28 free fermions in a polyomino of 15 squares

· A · B ·
C D E F ·
G H I J K
L M N O ·

A to O are unit squares. Spinless fermions fill the lowest 28 levels λₙ of the continuum −∇² in their union, which has hard walls. Bound each level and the total energy. How evenly do they spread?

Bounds are rounded outwards (lower ones down, upper ones up). Gaps and percentages come from the printed bounds.

With area 15, the Li–Yau bound on the sum is 2π×28²/15 ≥ 328.4. Cutting the region into rectangles, and freeing each side that isn't entirely wall, lowers every level. A rectangle's levels are π² times the sum of (half-waves/length)² along x and y:

piece | size | hard on | levels/π²
A, B | 1×1 | left, right, top | 1 + (1/2)² = 5/4; too high: 1 + (3/2)² = 13/4
CDEFGHIJLMNO | 4×3 | left, bottom | (1/8)² + (1/6)² = 25/576; (3/8)² + (1/6)² = 97/576; (1/8)² + (1/2)² = 17/64; (3/8)² + (1/2)² = 25/64; (5/8)² + (1/6)² = 241/576; (5/8)² + (1/2)² = 41/64; (1/8)² + (5/6)² = 409/576; (7/8)² + (1/6)² = 457/576; (3/8)² + (5/6)² = 481/576; (7/8)² + (1/2)² = 65/64; (5/8)² + (5/6)² = 625/576; (9/8)² + (1/6)² = 745/576; (1/8)² + (7/6)² = 793/576; (7/8)² + (5/6)² = 841/576; (3/8)² + (7/6)² = 865/576; (9/8)² + (1/2)² = 97/64; (5/8)² + (7/6)² = 1009/576; (11/8)² + (1/6)² = 1105/576; (9/8)² + (5/6)² = 1129/576; (7/8)² + (7/6)² = 1225/576; (11/8)² + (1/2)² = 137/64; (1/8)² + (3/2)² = 145/64; (3/8)² + (3/2)² = 153/64; (11/8)² + (5/6)² = 1489/576; (9/8)² + (7/6)² = 1513/576; too high: (5/8)² + (3/2)² = 169/64
K | 1×1 | right, bottom, top | (1/2)² + 1 = 5/4; too high: (3/2)² + 1 = 13/4

Hard partitions raise every level:

piece | size | levels/π²
A, B, K | 1×1 | 1 + 1 = 2; too high: 1 + 2² = 5
CDEFGHIJLMNO | 4×3 | (1/4)² + (1/3)² = 25/144; (1/2)² + (1/3)² = 13/36; (1/4)² + (2/3)² = 73/144; (3/4)² + (1/3)² = 97/144; (1/2)² + (2/3)² = 25/36; (3/4)² + (2/3)² = 145/144; (1/4)² + 1 = 17/16; 1 + (1/3)² = 10/9; (1/2)² + 1 = 5/4; 1 + (2/3)² = 13/9; (3/4)² + 1 = 25/16; (5/4)² + (1/3)² = 241/144; (1/4)² + (4/3)² = 265/144; 1 + 1 = 2; (5/4)² + (2/3)² = 289/144; (1/2)² + (4/3)² = 73/36; (3/4)² + (4/3)² = 337/144; (3/2)² + (1/3)² = 85/36; (5/4)² + 1 = 41/16; (3/2)² + (2/3)² = 97/36; 1 + (4/3)² = 25/9; (1/4)² + (5/3)² = 409/144; (1/2)² + (5/3)² = 109/36; (7/4)² + (1/3)² = 457/144; (3/2)² + 1 = 13/4; too high: (3/4)² + (5/3)² = 481/144

Crouzeix–Raviart levels μₙ on triangles of diameter at most h give 1/λₙ ≤ 1/μₙ + (0.1893h)² (Liu). This proves λ₃₂ ≥ 33.7, which lets the Lehmann–Goerisch method turn 31 piecewise polynomial Ritz functions into lower bounds. Level by level, there are four lower bounds and two upper ones:

n | ≥ cut | ≥ enclosing 5×4 box | ≥ Liu | ≥ Lehmann | ≤ Ritz | ≤ partitioned
1 | 0.42 | 1.01 | 1.61 | 1.61801 | 1.61802 | 1.72
2 | 1.66 | 2.19 | 3.33 | 3.34297 | 3.34299 | 3.57
3 | 2.62 | 2.86 | 4.68 | 4.70382 | 4.70384 | 5.01
4 | 3.85 | 4.04 | 6.14 | 6.17526 | 6.17527 | 6.65
5 | 4.12 | 4.16 | 6.49 | 6.52432 | 6.52434 | 6.86
6 | 6.32 | 5.94 | 9.30 | 9.38117 | 9.38120 | 9.94
7 | 7.00 | 6.02 | 9.35 | 9.41416 | 9.41418 | 10.49
8 | 7.83 | 6.93 | 9.78 | 9.85738 | 9.85740 | 10.97
9 | 8.24 | 7.13 | 11.10 | 11.17368 | 11.17370 | 12.34
10 | 10.02 | 8.78 | 12.79 | 12.87393 | 12.87396 | 14.26
11 | 10.70 | 9.10 | 13.55 | 13.65017 | 13.65019 | 15.43
12 | 12.33 | 10.26 | 13.92 | 14.01667 | 14.01670 | 16.52
13 | 12.33 | 10.48 | 14.82 | 14.93307 | 14.93310 | 18.17
14 | 12.33 | 11.44 | 16.06 | 16.16729 | 16.16732 | 19.74
15 | 12.76 | 11.86 | 17.09 | 17.22155 | 17.22157 | 19.74
16 | 13.58 | 12.33 | 18.25 | 18.40833 | 18.40835 | 19.74
17 | 14.41 | 13.42 | 19.36 | 19.54010 | 19.54017 | 19.74
18 | 14.82 | 14.82 | 19.60 | 19.73920 | 19.73921 | 19.81
19 | 14.95 | 15.42 | 19.64 | 19.82229 | 19.82233 | 20.02
20 | 17.28 | 15.81 | 22.12 | 22.35468 | 22.35478 | 23.10
21 | 18.93 | 16.18 | 22.36 | 22.60037 | 22.60045 | 23.31
22 | 19.34 | 16.67 | 24.32 | 24.55475 | 24.55498 | 25.30
23 | 20.99 | 17.00 | 24.98 | 25.26408 | 25.26431 | 26.60
24 | 21.12 | 18.97 | 25.86 | 26.17428 | 26.17457 | 27.42
25 | 22.36 | 19.73 | 26.87 | 27.20125 | 27.20164 | 28.04
26 | 23.59 | 19.76 | 27.43 | 27.79744 | 27.79784 | 29.89
27 | 25.51 | 19.96 | 28.41 | 28.79385 | 28.79439 | 31.33
28 | 25.92 | 21.73 | 30.35 | 30.77185 | 30.77364 | 32.08

Below, bracketing sums the cut and partitioned columns, and the finer Liu row and the last row sum theirs. The other rows are separate runs. Rows with a polynomial degree use Lehmann–Goerisch and Ritz, on meshes that are plain or graded towards the re-entrant corners. Liu's totals are compared with the last upper bound.

method | size | total ≥ | total ≤ | gap/upper | time
bracketing | 4 and 4 pieces | 365 | 498 | 27% | –
Liu, h = 0.35 | 680 edges | 406.4 | – | 12% | 80 ms
Liu, h = 0.088 | 11360 edges | 459.5 | – | 0.99% | 1.8 s
degree 2 | 201 functions | no bound, as Ritz value 31 is 35.28 | 484.5 | – | 10 ms
degree 3 | 481 functions | 455.5 | 465.4 | 2.1% | 50 ms
degree 3, graded | 991 functions | 460.5 | 464.8 | 0.93% | 90 ms
degree 5, graded | 4301 functions | 464.0759 | 464.0805 | 0.00099% | 0.4 s

A uniform gas would have 1.87 particles per unit area. The trial determinant has these densities, uncertified:

   · 1.16    · 1.22    ·
1.62 2.33 2.02 1.95    ·
1.97 2.43 2.50 2.37 1.22
1.59 2.03 1.99 1.60    ·